Boundary terms in a cluster bound for the infinite-U Hubbard model on the triangular bilayer at n = 5/8

Spin-½ electrons move on an infinite two-dimensional lattice with sites A and B in each cell, and the operators c are projected so that no site is doubly occupied. Each cell's bonds, with the far end's cell offset in brackets, are of two types:
  α: A–A(1,0), B–B(1,0), A–A(0,1), B–B(0,1), A–A(1,1), B–B(1,1), with t = −1
  β (between the layers): A–B, with t = −2
Each site has seven bonds.

  H = −Σ_bonds t T_ij,

with T_ij = Σ_σ (c†_iσ c_jσ + h.c.) and n_i = n_i↑ + n_i↓. There are n = 5/8 electrons per site, or 5/4 per cell, and e is the ground-state energy per site.

Take the cluster A00 B00 A01 B01 A11, with sites numbered 1 to 5 in that order. Sites are named by position, so B10 is site B of cell (1,0). Which equalities between the means of equivalent operators raise its lower bound on e most, once the weights of H's own terms are optimized?

Bounds are rounded outwards (lower ones down, upper ones up). Gaps and percentages come from the printed numbers.

Averaging a ground state over the lattice's symmetries keeps its energy and gives equivalent terms equal means. All sites are equivalent. So if a cluster operator h has the same total coefficient, for each type of term, as one cell of H − μ Σ n_i, then 2e − 1.25μ = ⟨h⟩, which is at least the lowest level λ of h over all sectors of particle number and Sᶻ. Each bound has its own best μ, and a cluster's means refer to a mixture of the lowest states of h with the right density. The cluster has the bonds α 13 15 24 35, β 12 34. Equal weights give
  h = 1.5(T_13 + T_15 + T_24 + T_35) + (T_12 + T_34) − μ[0.4(n_1 + n_2 + n_3 + n_4 + n_5)],
and e ≥ −2.3484 at μ ≈ 3.79. The largest sector has 30 states. Some of the means that should agree are (uncertified)
  T_13 −0.593, T_15 −0.619, T_24 −0.803;
  n_1 0.640, n_2 0.574, n_5 0.697.
The optimized weights, at μ = 0.06, round to
  h = 2.63 T_13 + 3.36(T_15 + T_35)/2 + 0.01 T_24 + 2(T_12 + T_34)/2 − 0.26(n_1 + n_3)/2 − 0.71(n_2 + n_4)/2 + 0.85 n_5.
With 0, 1, 2, … electrons the lowest levels are about 0.00, −3.12, −4.38, −4.453, −4.454, −0.12. The proved minimum gives e ≥ [−4.4540 + 0.06 × 1.25]/2 = −2.1895. A separate certificate, not shown, has less rounded coefficients, and its own minimum over all particle numbers gives −2.1892.

Upper bounds come from trial states. Uncorrelated sites, filled at random, have energy 0. A Fermi sea with one fixed spin direction on each site (a net spin of 0.31 per site) gives e ≤ −1.2285. Separate strips holding 5/7 of the bonds, in matrix-product states of bond dimension 50, give e ≤ −1.1572. A gap is the distance from a lower bound to −1.2285, relative to the energy 1.2285 gained over the uncorrelated sites.

If operators F and G are equivalent in the lattice, a multiple of F − G may be added to h, and the best one forces ⟨F⟩ = ⟨G⟩. Below, operators are averaged over the permutations generated by (1 3)(2 4). We write S_i for the spin at i and S_ij = ½ c†_i σ c_j + h.c. (σ being the Pauli matrices). For the five types of operator whose means disagree most, among simple ones on up to three orbitals, imposing just the most violated relation gives
  S_5·S_24 − S_2·S_35, with mean 0.150: e ≥ −2.1816;
  S_2·S_34 − S_5·S_12, with mean 0.138: e ≥ −2.1316;
  n_2 T_14 − n_1 T_25, with mean 0.129: e ≥ −2.1716;
  S_1·S_24 − S_2·S_15, with mean 0.128: e ≥ −2.1833;
  S_1·S_25 − S_2·S_14, with mean 0.092: e ≥ −2.1522.
Each step below makes such trials and keeps the best, reoptimizing all coefficients. An arrow is a translation, and ~ another symmetry.
step | F | G | their sites | ⟨F⟩, ⟨G⟩ before | both after | lower bound | its rise as a share of the starting gap
1 | S_2·S_34 | S_5·S_12 | B00 A01 B01 ~ A11 A00 B00 | 0.118, −0.020 | 0.037 | −2.1316 | 6.0%
2 | n_5 T_12 | n_2 T_34 | A11 A00 B00 ~ B00 A01 B01 | −0.219, −0.279 | −0.258 | −2.1205 | 1.2%
3 | S_1·S_45 | S_5·S_14 | A00 B01 A11 ~ A11 A00 B01 | 0.060, 0.011 | 0.033 | −2.1085 | 1.2%
4 | T_25 | T_14 | B00 A11 ~ A00 B01 | 0.225, 0.127 | 0.163 | −2.1016 | 0.7%
5 | S_1·S_25 | S_2·S_14 | A00 B00 A11 ~ B00 A00 B01 | −0.072, −0.092 | −0.078 | −2.0976 | 0.4%
6 | S_1·S_24 | S_2·S_15 | A00 B00 B01 ~ B00 A00 A11 | 0.211, 0.181 | 0.202 | −2.0947 | 0.3%
7 | S_1·S_35 | S_5·S_13 | A00 A01 A11 ~ A11 A00 A01 | −0.121, −0.132 | −0.127 | −2.0923 | 0.2%
8 | n_5 S_1·S_2 | n_1 S_3·S_4 | A11 A00 B00 ~ A00 A01 B01 | −0.090, −0.100 | −0.093 | −2.0912 | 0.1%
9 | n_5 S_1·S_4 | n_2 S_4·S_5 | A11 A00 B01 ~ B00 B01 A11 | −0.085, −0.089 | −0.087 | −2.0903 | 0.1%

At step 2 the largest mismatch, 0.125 between T_25 and T_14, would have gained 0.0066, against 0.0111 for the one kept.

Optimizing the weights of H's terms imposes 4 relations and gives −2.1892. Whole families add to that:
family | more relations | lower bound | share of that gap closed
+ S_k·S_ij | 10 | −2.1039 | 8.9%
+ n_k S_i·S_j | 10 | −2.1153 | 7.7%
+ n_k T_ij | 10 | −2.1199 | 7.2%
+ S_i·S_j | 3 | −2.1295 | 6.2%
+ T_ij | 1 | −2.1841 | 0.5%
+ n_k n_i n_j | 3 | −2.1848 | 0.5%
+ n_i n_j | 3 | −2.1858 | 0.4%
+ the families on up to two orbitals together | 7 | −2.1193 | 7.3%
+ the families on up to three orbitals together | 40 | −2.0836 | 11%
The single families' largest mismatches at the optimized weights are S_5·S_24 0.175 against S_2·S_35 0.025; n_2 S_4·S_5 0.022 against n_5 S_1·S_4 −0.060; n_2 T_14 0.128 against n_1 T_25 −0.001; S_1·S_5 0.067 against S_2·S_4 0.0001; T_14 0.192 against T_25 0.125; n_1 n_4 n_5 0.176 against n_2 n_4 n_5 0.134; n_1 n_3 0.301 against n_2 n_4 0.268.
The last row took 0.5 s from a warm start, and the nine chosen relations reach 94% of its gain over their starting point.

The gap 0.8551 of the best bound splits among the terms of H by the difference of their uncertified means:
term | coefficient per site | mean in the bound | in the best trial state | part of the gap
T_ij on α bonds | 3 | −0.583 | −0.278 | 0.915
T_ij on β bonds | 1 | −0.334 | −0.394 | −0.060

Result: −2.0836 ≤ e ≤ −1.2285, a gap of 70%. The lower bound comes from adding the families on up to three orbitals together, by a separate certificate that is not shown.